A one-dimensional mixture of four Bose gases and one Fermi gas with contact repulsion

Spinless particles fill an infinite line, with ħ = 1, total density 1 and pair potentials λc δ(x − x′). We bound the ground-state energy per particle, E, at λ = 0.05, 0.1, 0.5 and 2.

Species | Density | Mass | c with A | c with B | c with C | c with D | c with E
A (boson) | 0.2 | 1 | 5 | 2 | 3 | 0 | 2
B (boson) | 0.1 | 1 | 2 | 3 | 3 | 4 | 0
C (boson) | 0.2 | 1 | 3 | 3 | 6 | 2 | 0
D (boson) | 0.1 | 1 | 0 | 4 | 2 | 8 | 4
E (fermion) | 0.4 | 1 | 2 | 0 | 0 | 4 | –

Bounds on E and e(γ) are rounded outwards (lower ones down, upper ones up). Gaps come from the printed numbers.

A Lieb–Liniger gas of density n, inverse mass μ and coupling g has the energy density μn³e(γ)/2, with γ = g/(μn). Here e rises from γ at weak coupling to π²/3, and is enclosed from its integral equation, at the unrounded γ. The lowest state of any symmetry is bosonic, so this is a lower bound for any set of species that share μ and g. Split H into such pieces, where the μ's of those that hold a species add to at most its 1/mass, and the g's of those that hold a pair to at most its λc. The pieces' energies add to a lower bound. Like fermions never meet, so their coupling counts as ∞.

λ | Piece | n | μ | g | γ | e(γ) ≥ | Energy
0.05 | ABC | 0.5 | 0.48 | 0.1 | 0.417 | 0.3136 | 0.00941
0.05 | BCD | 0.4 | 0.17 | 0.05 | 0.735 | 0.5022 | 0.00273
0.05 | AC | 0.4 | 0.17 | 0.05 | 0.735 | 0.5022 | 0.00273
0.05 | AE | 0.6 | 0.031 | 0.1 | 5.38 | 1.828 | 0.00612
0.05 | CD | 0.3 | 0.12 | 0.05 | 1.39 | 0.8161 | 0.00132
0.05 | DE | 0.5 | 0.036 | 0.2 | 11.1 | 2.383 | 0.00536
0.05 | C | 0.2 | 0.06 | 0.05 | 4.17 | 1.618 | 0.00039
0.05 | D | 0.1 | 0.674 | 0.1 | 1.48 | 0.8555 | 0.00029
0.05 | E | 0.4 | 0.933 | ∞ | ∞ | 3.289 | 0.09820
So E ≥ 0.1265. Unused coupling: BD 0.15.
0.1 | ABC | 0.5 | 0.48 | 0.2 | 0.833 | 0.55472 | 0.01664
0.1 | BCD | 0.4 | 0.17 | 0.1 | 1.47 | 0.85022 | 0.00463
0.1 | AC | 0.4 | 0.19 | 0.1 | 1.32 | 0.78473 | 0.00477
0.1 | AE | 0.6 | 0.063 | 0.2 | 5.29 | 1.8155 | 0.01235
0.1 | CD | 0.3 | 0.12 | 0.1 | 2.78 | 1.2920 | 0.00209
0.1 | DE | 0.5 | 0.071 | 0.4 | 11.3 | 2.3930 | 0.01062
0.1 | C | 0.2 | 0.04 | 0.1 | 12.5 | 2.4610 | 0.00039
0.1 | D | 0.1 | 0.639 | 0.2 | 3.13 | 1.3856 | 0.00044
0.1 | E | 0.4 | 0.866 | ∞ | ∞ | 3.2898 | 0.09117
So E ≥ 0.1431. Unused coupling: BD 0.3.
0.5 | ABC | 0.5 | 0.55 | 1 | 3.64 | 1.506 | 0.0518
0.5 | BCD | 0.4 | 0.23 | 0.5 | 5.43 | 1.837 | 0.0135
0.5 | AC | 0.4 | 0.16 | 0.5 | 7.81 | 2.128 | 0.0109
0.5 | AE | 0.6 | 0.29 | 1 | 5.75 | 1.883 | 0.0590
0.5 | CD | 0.3 | 0.06 | 0.5 | 27.8 | 2.865 | 0.0023
0.5 | DE | 0.5 | 0.36 | 2 | 11.1 | 2.383 | 0.0536
0.5 | D | 0.1 | 0.35 | 1 | 28.6 | 2.875 | 0.0005
0.5 | E | 0.4 | 0.35 | ∞ | ∞ | 3.289 | 0.0368
So E ≥ 0.228. Unused coupling: BD 1.5, CC 0.5.
2 | ABC | 0.5 | 0.58 | 4 | 13.8 | 2.522 | 0.0914
2 | BCD | 0.4 | 0.42 | 2 | 11.9 | 2.429 | 0.0326
2 | AE | 0.6 | 0.42 | 4 | 15.9 | 2.604 | 0.1181
2 | DE | 0.5 | 0.58 | 8 | 27.6 | 2.862 | 0.1037
So E ≥ 0.345. Unused coupling: AA 2, AC 2, BD 6, CC 6, CD 2, DD 6.

From above, a group of species shares one Lieb–Liniger wavefunction, with μ averaged over its particles and g over its pairs. Groups that overlap are independent, and add the mean field λc n n′ for each two of their species. Separate domains divide the line; n is then the density inside one, and its energy is weighted by its share.

λ | Group | Domain (share) | n | μ | g | γ | e(γ) ≤ | Energy
0.05 | AC | 1 (1) | 0.4 | 1 | 0.2125 | 0.531 | 0.3851 | 0.01232
0.05 | BD | 1 (1) | 0.2 | 1 | 0.2375 | 1.19 | 0.7277 | 0.00291
0.05 | E | 1 (1) | 0.4 | 1 | ∞ | ∞ | 3.290 | 0.10528
Mean field adds 0.02300, so E ≤ 0.1436.
0.1 | AC | 1 (1) | 0.4 | 1 | 0.425 | 1.06 | 0.6695 | 0.02142
0.1 | BD | 1 (1) | 0.2 | 1 | 0.475 | 2.38 | 1.174 | 0.00470
0.1 | E | 1 (1) | 0.4 | 1 | ∞ | ∞ | 3.290 | 0.10528
Mean field adds 0.04600, so E ≤ 0.1774.
0.5 | A | 1 (0.26) | 10/13 | 1 | 2.5 | 3.25 | 1.416 | 0.0838
0.5 | D | 1 (0.26) | 5/13 | 1 | 4 | 10.4 | 2.339 | 0.0173
0.5 | BC | 2 (0.74) | 15/37 | 1 | 13/6 | 5.34 | 1.824 | 0.0450
0.5 | E | 2 (0.74) | 20/37 | 1 | ∞ | ∞ | 3.290 | 0.1923
So E ≤ 0.339.
2 | A | 1 (0.3) | 2/3 | 1 | 10 | 15.0 | 2.572 | 0.1143
2 | D | 1 (0.3) | 1/3 | 1 | 16 | 48.0 | 3.033 | 0.0169
2 | BC | 2 (0.7) | 3/7 | 1 | 26/3 | 20.2 | 2.730 | 0.0752
2 | E | 2 (0.7) | 4/7 | 1 | ∞ | ∞ | 3.290 | 0.2149
So E ≤ 0.422.

Method | λ = 0.05 | λ = 0.1 | λ = 0.5 | λ = 2
E ≥, pieces of one species (0.05 s per λ) | 0.1129 | 0.1172 | 0.128 | 0.132
E ≥, pieces of up to two species (0.1 s) | 0.1236 | 0.1374 | 0.205 | 0.296
E ≥, pieces of up to three species (0.2 s) | 0.1265 | 0.1431 | 0.228 | 0.345
E ≥, pieces of up to four species (0.1 s) | 0.1265 | 0.1431 | 0.228 | 0.345
E ≥, pieces of up to five species (0.2 s) | 0.1265 | 0.1431 | 0.228 | 0.345
E ≤, all independent | 0.1440 | 0.1793 | 0.439 | 1.373
E ≤, one group | 1.6450 | 1.6450 | 1.645 | 1.645
E ≤, all apart | 0.3515 | 0.4642 | 0.898 | 1.328
E ≤, best grouping | 0.1436 | 0.1774 | 0.339 | 0.422
best gap/upper bound | 12% | 19% | 33% | 18%